A particle in a polyiamond of 38 triangles

·· ·· ▲A ▼B ▲C ▼D ▲E ▼F ·· ··
·· ▲G ▼H ▲I ▼J ▲K ▼L ▲M ·· ··
▲N ▼O ▲P ▼Q ▲R ▼S ▲T ▼U ▲V ··
▼W ▲X ▼Y ▲Z ▼a ▲b ▼c ▲d ▼e ▲f
·· ·· ·· ▼g ▲h ▼i ·· ▼j ▲k ▼l

These equilateral triangles of side 1 are joined along their common edges. Bound the lowest eigenvalue λ₁ of the continuum −∇² with hard walls. Then enclose the next levels.

Bounds are rounded outwards (lower ones down, upper ones up), and the tabulated levels μ are rounded down. Gaps and ratios come from the printed bounds.

The area is 19√3/2, so Faber–Krahn gives λ₁ ≥ 1.104. Along the three lattice directions, chord lengths ℓ are at most (5, 5, 5) in S; (5, 5, 4) in K, L, R, T, U, Z, a and c; (5, 4, 4) in J, M, O, P, Q, Y and b. Each chord costs at least π²/ℓ², |∇ψ|² is 2/3 of the three squared derivatives' sum, and no triangle, listed or not, has a smaller Σ1/ℓ² than the first, so λ₁ ≥ (2π²/3)(1/25 + 1/25 + 1/25) ≥ 0.7895.

Crouzeix–Raviart functions are linear on each triangle and match only at edge midpoints. Their lowest level μ obeys μu = 16u − 4s, where s sums u over the other edges of an edge's two triangles. By Collatz–Wielandt, the largest s/u for any positive u on the 48 inner edges bounds μ from below:

edge | u | s | s/u ≤
AB | 15 | 28 + 27 = 55 | 3.667
AH | 28 | 15 + 31 + 57 = 103 | 3.679
BC | 27 | 15 + 28 + 54 = 97 | 3.593
CD | 28 | 27 + 54 + 22 = 103 | 3.679
CJ | 54 | 27 + 28 + 71 + 73 = 199 | 3.686
DE | 22 | 28 + 16 + 37 = 81 | 3.682
EF | 16 | 22 + 37 = 59 | 3.688
EL | 37 | 22 + 16 + 62 + 36 = 136 | 3.676
GH | 31 | 28 + 29 + 57 = 114 | 3.678
GO | 29 | 31 + 25 + 51 = 107 | 3.690
HI | 57 | 28 + 31 + 71 + 79 = 209 | 3.667
IJ | 71 | 54 + 57 + 79 + 73 = 263 | 3.705
IQ | 79 | 57 + 71 + 75 + 89 = 292 | 3.697
JK | 73 | 54 + 71 + 62 + 83 = 270 | 3.699
KL | 62 | 37 + 73 + 83 + 36 = 229 | 3.694
KS | 83 | 73 + 62 + 91 + 81 = 307 | 3.699
LM | 36 | 37 + 62 + 34 = 133 | 3.695
MU | 34 | 36 + 58 + 31 = 125 | 3.677
NO | 25 | 29 + 10 + 51 = 90 | 3.600
NW | 10 | 25 + 12 = 37 | 3.700
OP | 51 | 29 + 25 + 75 + 57 = 186 | 3.648
PQ | 75 | 79 + 51 + 57 + 89 = 276 | 3.680
PY | 57 | 51 + 75 + 33 + 51 = 210 | 3.685
QR | 89 | 79 + 75 + 91 + 84 = 329 | 3.697
RS | 91 | 83 + 89 + 84 + 81 = 337 | 3.704
Ra | 84 | 89 + 91 + 64 + 67 = 311 | 3.703
ST | 81 | 83 + 91 + 58 + 67 = 299 | 3.692
TU | 58 | 34 + 81 + 67 + 31 = 213 | 3.673
Tc | 67 | 81 + 58 + 60 + 49 = 248 | 3.702
UV | 31 | 34 + 58 + 21 = 113 | 3.646
Ve | 21 | 31 + 30 + 16 = 77 | 3.667
WX | 12 | 10 + 33 = 43 | 3.584
XY | 33 | 57 + 12 + 51 = 120 | 3.637
YZ | 51 | 57 + 33 + 64 + 35 = 189 | 3.706
Za | 64 | 84 + 51 + 35 + 67 = 237 | 3.704
Zg | 35 | 51 + 64 + 14 = 129 | 3.686
ab | 67 | 84 + 64 + 60 + 39 = 247 | 3.687
bc | 60 | 67 + 67 + 39 + 49 = 222 | 3.700
bi | 39 | 67 + 60 + 15 = 142 | 3.642
cd | 49 | 67 + 60 + 30 + 24 = 181 | 3.694
de | 30 | 21 + 49 + 24 + 16 = 110 | 3.667
dj | 24 | 49 + 30 + 8 = 87 | 3.625
ef | 16 | 21 + 30 + 6 = 57 | 3.563
fl | 6 | 16 + 4 = 20 | 3.334
gh | 14 | 35 + 15 = 50 | 3.572
hi | 15 | 39 + 14 = 53 | 3.534
jk | 8 | 24 + 4 = 28 | 3.500
kl | 4 | 6 + 8 = 14 | 3.500

So μ ≥ 16 − 4×63/17 = 20/17, from YZ. Liu's bound 1/λ₁ ≤ 1/μ + (0.1893h)² allows for what such functions miss on triangles of side h. With h = 1 it gives λ₁ ≥ 1.128. From above, take a continuous piecewise linear ψ with these values on the lattice with h = 1/2, where dots lie on the wall:

             ·   ·   ·   ·   ·   ·   ·
           ·   4   6   6   5   2   ·
         ·   6  11  12  11   7   ·
       ·   7  13  16  17  14   8   ·
     ·   7  13  18  20  18  14   7   ·
   ·   5  11  16  20  20  17  12   6   ·
 ·   3   7  12  16  18  17  13   8   4   ·
   ·   3   6  10  13  13  10   7   5   2   ·
     ·   ·   ·   6   8   6   ·   3   2   1   ·
               ·   3   3   ·   ·   1   1   ·
                 ·   ·   ·       ·   ·   ·

With Σψ² = 6944 and Σψψ′ = 19059 over neighbouring pairs, λ₁ ≤ 32(20832 − 19059)/(20832 + 19059) ≤ 1.423. On finer meshes, the same two methods give:

h | edges | μ | lower | upper | gap/upper | time
1/2 | 210 | 1.313 | 1.297 | 1.415 | 8.3% | 20 ms
1/4 | 876 | 1.338 | 1.334 | 1.374 | 2.9% | 30 ms
1/8 | 3576 | 1.3473 | 1.346 | 1.361 | 1.1% | 80 ms
1/16 | 14448 | 1.3509 | 1.3506 | 1.3559 | 0.39% | 1.5 s (also bounding λ₂ to λ₉)

The finest mesh also proves λ₂ ≥ ρ = 3.15. For a normalized trial state u of energy Λ < ρ and a field σ with div σ = −Λu, let η² = ∫|σ − ∇u|². Lehmann–Goerisch gives 1/λ₁ ≤ 1/Λ + ρη²/(Λ²(ρ − Λ)).

degree | triangles | η² | lower | upper Λ | gap/upper | time
2 | 152 | 0.0090 | 1.344 | 1.360 | 1.2% | 20 ms
4 | 152 | 0.0022 | 1.3508 | 1.3547 | 0.29% | 40 ms
2 | 236, graded | 0.0013 | 1.3521 | 1.35442 | 0.17% | 30 ms
4 | 320, graded | 1.04×10⁻⁵ | 1.353247 | 1.353266 | 0.0014% | 60 ms

With λ₆ ≥ 6.49 and five trial states of degree 4, the matrix form of the same bound gives:

level | Liu, h = 1/16 | lower | upper | upper over λ₁'s
2 | 3.157 | 3.16535 | 3.16549 | 2.34
3 | 3.440 | 3.44716 | 3.44724 | 2.55
4 | 4.971 | 4.97790 | 4.97799 | 3.68
5 | 5.966 | 5.97856 | 5.97922 | 4.42